The best order of 6 unequal line charges in a quartic well

6 classical particles move on the x axis: 2 of kind A (charge q = 1, trap energy 0.25x⁴), 2 of kind B (charge q = 2, trap energy 0.5x⁴) and 2 of kind C (charge q = 6, trap energy 1.5x⁴). A pair at distance r adds −qq′ ln r. Find the order in the ground state, and enclose its energy E₀.

Bounds, including the cost of other orders, are rounded outwards (lower ones down, upper ones up), and the closest rival's energy down and its slack up. Percentages come from the printed bounds.

In a fixed order each pair energy is convex in x′ − x, so it lies above its tangent at trial positions, a constant force qq′/r. The particles then decouple. With G the net force on one from the others, minimizing qx⁴/4 − Gx gives E ≥ E_trial − Σ [qx⁴/4 − Gx + ¾(G⁴/q)^(1/3)] for that whole order. Take CBAABC at −1.78, −0.77, −0.21, 0.21, 0.77, 1.78. For each later particle, a row gives the distance, the pair energy and the force on that particle.
C₁ | 1.01, −0.1194, 11.881 | 1.57, −2.7065, 3.822 | 1.99, −4.1288, 3.015 | 2.55, −11.2331, 4.706 | 3.56, −45.7114, 10.112
B₂ | 0.56, 1.1596, 3.571 | 0.98, 0.0404, 2.041 | 1.54, −1.7271, 2.597 | 2.55, −11.2331, 4.706
A₃ | 0.42, 0.8675, 2.381 | 0.98, 0.0404, 2.041 | 1.99, −4.1288, 3.015
A₄ | 0.56, 1.1596, 3.571 | 1.57, −2.7065, 3.822
B₅ | 1.01, −0.1194, 11.881
particle | G | qx³ | slack
C₁ | −33.536 | −33.839 | 0.00080
B₂ | −1.034 | −0.913 | 0.0020
A₃ | −0.044 | −0.009 | 0.0029
A₄ | 0.044 | 0.009 | 0.0029
B₅ | 1.034 | 0.913 | 0.0020
C₆ | 33.536 | 33.839 | 0.00080
The rows' pair energies sum to −63.8992 − 11.7602 − 3.2209 − 1.5469 − 0.1194, and the trap adds 30.4688. The minimum for CBAABC is therefore in [−50.090, −50.077].

trial for CBAABC | lower | upper | gap/(Σ_pairs qq′)
equal spacing 0.7 from −1.75, matched to the equilibrium | −82 | −47 | 29%
equilibrium rounded to 0.1 | −50.47 | −50.02 | 0.37%
equilibrium rounded to 0.01 | −50.090 | −50.077 | 0.011%
equilibrium rounded to 0.001 | −50.07931 | −50.07917 | 0.00012%
Here Σ_pairs qq′ = 121.

The closest rival, CABABC, taken at −1.78, −0.93, −0.39, 0.2, 0.77, 1.78, has the unbalanced forces 0.2981, −0.116, 0.0874, −0.0092, 0.0451, −0.3035, so it can't go below its energy less its slack, −50.0363 − 0.0104 = −50.0467. Certifying all 48 orders (up to reflection) at their equilibria, in interval arithmetic, took 0.04 s. The table has the lowest 14 and the highest two.
rank | order | spacings | E, at least
1 | CBAABC | 1.00, 0.56, 0.42, 0.56, 1.00 | −50.07920
2 | CABABC | 0.84, 0.55, 0.59, 0.57, 1.01 | −50.0377
3 | CAABBC | 0.84, 0.39, 0.57, 0.74, 1.01 | −49.9975
4 | CABBAC | 0.84, 0.55, 0.76, 0.55, 0.84 | −49.9843
5 | ACBABC | 0.73, 1.11, 0.61, 0.58, 1.02 | −49.415
6 | ACABBC | 0.73, 0.93, 0.61, 0.76, 1.02 | −49.405
7 | ACBBAC | 0.73, 1.11, 0.79, 0.56, 0.85 | −49.356
8 | BCAABC | 0.86, 1.01, 0.46, 0.59, 1.02 | −48.76
9 | ACBBCA | 0.74, 1.13, 0.82, 1.13, 0.74 | −48.71
10 | BCABAC | 0.86, 1.02, 0.63, 0.57, 0.86 | −48.70
11 | BCBAAC | 0.86, 1.22, 0.60, 0.41, 0.85 | −48.64
12 | AACBBC | 0.29, 0.72, 1.24, 0.79, 1.04 | −48.31
13 | ACBACB | 0.74, 1.14, 0.65, 1.04, 0.86 | −48.04
14 | ACABCB | 0.74, 0.96, 0.64, 1.24, 0.86 | −48.00
47 | ABBCCA | 0.38, 0.51, 1.08, 1.84, 0.75 | −44.18
48 | ACCBAB | 0.75, 1.84, 1.08, 0.40, 0.38 | −44.15
The first equilibrium's energy is at most −50.07919. So −50.07920 ≤ E₀ ≤ −50.07919, and the ground state is CBAABC. Any inequivalent order costs at least 0.041 more, about 0.034% of Σ_pairs qq′.